Charge transfer with four strictly correlated electrons on 8 sites of a simple cubic lattice

A finite lattice model has four electrons, at most one per site. The sites are A (0,1,0), B (0,0,1), C (0,1,1), D (2,0,0), E (3,0,0), F (2,1,0), G (3,1,0), H (3,1,1). The softened Coulomb pair energy 200/√(r² + 1) is rounded to w = 141, 115, 100, 89, 82, 76, 63, 60, 58 at squared distances r² = 1, 2, 3, 4, 5, 6, 9, 10, 11. For 0 ≤ x ≤ 0.8 the mean occupations are ρ = A 0.6, B x, C 0.2 + x, D 0.8 − x, E 0.8 − x, F 0.6, G 0.2 + x, H 0.8 − x. A plan is a mixture of configurations (lists of occupied sites) with these means, and V(x) is the least mean repulsion of any plan.

The pair energies are
    B   C  D   E   F   G   H
A 115 141 82  60  89  63  60
B     141 82  60  76  58  60
C         76  58  82  60  63
D            141 141 115 100
E                115 141 115
F                    141 115
G                        141

Lower bounds. For a potential u on the sites, let c be the least of repulsion minus summed u over the 70 configurations. Averaging over a plan gives V(x) ≥ c + Σ u_i ρ_i(x), a line of slope u_B + u_C + u_G − u_D − u_E − u_H. Each u below is optimal at the stated x, and a configuration that attains c is in brackets.
1. At x = 0, u = (13, 0, 3, 186, 153, 182, 155, 117) has c = 558 − 469 = 89 (ADEH) and Σuρ = 513.4 − 298x, so V ≥ 602.4 − 298x.
2. At x = 0.8, u = (73, 55, 90, 14, 0, 53, 31, 5) has c = 578 − 249 = 329 (ABCG) and Σuρ = 115 + 157x, so V ≥ 444 + 157x.
3. Lines 1 and 2 cross at x ≈ 0.35, where u = (28, 0, 22, 79, 50, 106, 77, 39) has c = 515 − 184 = 331 (ABDG) and Σuρ = 234.6 − 69x, so V ≥ 565.6 − 69x.
4. Lines 1 and 3 cross at x ≈ 0.16, where u = (13, 0, 7, 110, 81, 106, 83, 45) has c = 515 − 206 = 309 (ABDG) and Σuρ = 278.2 − 146x, so V ≥ 587.2 − 146x.
5. Lines 2 and 3 cross at x ≈ 0.54, where u = (10, 0, 26, 31, 17, 62, 44, 17) has c = 515 − 89 = 426 (ABEF) and Σuρ = 109.2 + 5x, so V ≥ 535.2 + 5x.
6. Lines 3 and 4 cross at x ≈ 0.28, where u = (28, 0, 22, 110, 81, 106, 83, 45) has c = 515 − 221 = 294 (ABDG) and Σuρ = 290.2 − 131x, so V ≥ 584.2 − 131x.
7. Lines 3 and 5 cross at x ≈ 0.41, where u = (6, 0, 22, 35, 17, 62, 44, 17) has c = 515 − 85 = 430 (ABDG) and Σuρ = 109.2 − 3x, so V ≥ 539.2 − 3x.

Upper bounds. At both ends, and wherever the highest line changes, a plan attains it:
x = 0: 0.4 ADEH + 0.2 AEFH + 0.2 CDFG + 0.2 DEFH costs 0.4·558 + 0.2·554 + 0.2·615 + 0.2·727 = 602.4.
Lines 1 and 4, x = 15.2/152 = 0.1: 0.4 ADEH + 0.3 CDFG + 0.2 AEFH + 0.1 BEFH costs 0.4·558 + 0.3·615 + 0.2·554 + 0.1·541 = 572.6.
Lines 4 and 6, x = 3/15 = 0.2: 0.2 ABDG + 0.2 ADEH + 0.2 AEFH + 0.2 CDFG + 0.2 CEFH costs 0.2·515 + 0.2·558 + 0.2·554 + 0.2·615 + 0.2·548 = 558.
Lines 6 and 3, x = 18.6/62 = 0.3: 0.3 ABDG + 0.3 CEFH + 0.2 AEFH + 0.1 ACDG + 0.1 CDFG costs 0.3·515 + 0.3·548 + 0.2·554 + 0.1·537 + 0.1·615 = 544.9.
Lines 3 and 7, x = 26.4/66 = 0.4: 0.4 CEFH + 0.2 ABDG + 0.2 ABFG + 0.2 ACDG costs 0.4·548 + 0.2·515 + 0.2·542 + 0.2·537 = 538.
Lines 7 and 5, x = 4/8 = 0.5: 0.3 ACDG + 0.2 BCFG + 0.2 CEFH + 0.1 ABEG + 0.1 ABFG + 0.1 ABFH costs 0.3·537 + 0.2·558 + 0.2·548 + 0.1·497 + 0.1·542 + 0.1·515 = 537.7.
Lines 5 and 2, x = 91.2/152 = 0.6: 0.4 BCFG + 0.2 ABFH + 0.2 ACDG + 0.2 ACEG costs 0.4·558 + 0.2·515 + 0.2·537 + 0.2·523 = 538.2.
x = 0.8: 0.4 ABCG + 0.4 BCFG + 0.2 ACFG costs 0.4·578 + 0.4·558 + 0.2·576 = 569.6.
Mixing neighbouring plans attains it in between, so V is exact throughout. Its greatest sag below its end-to-end chord is 48, and relative to that the largest gap was 89% with 2 lines, 20% with 3 or 4, 2.5% with 5 and 1.5% with 6.

At a kink two potentials are optimal, so their difference stops a combination of counts n from fluctuating:
x | slope | in every optimal plan
0.1 | −298 → −146 | 19n(C) + 18n(AB) − n(DF) = 17, and also n(ABC) = 1
0.2 | −146 → −131 | n(AC) = 1
0.3 | −131 → −69 | 31n(DE) + 6n(GH) = 37
0.4 | −69 → −3 | 4n(BC) + 2n(AH) + n(EG) = 7, and also n(AH) = 1
0.5 | −3 → 5 | n(AC) − n(D) = 1
0.6 | 5 → 157 | 81n(C) + 80n(A) + 72n(B) + 8n(F) + 5n(H) + 4n(G) = 165, and also n(ABC) = 2
For any bias b between −298 and −146, V(x) − bx is least at x = 0.1.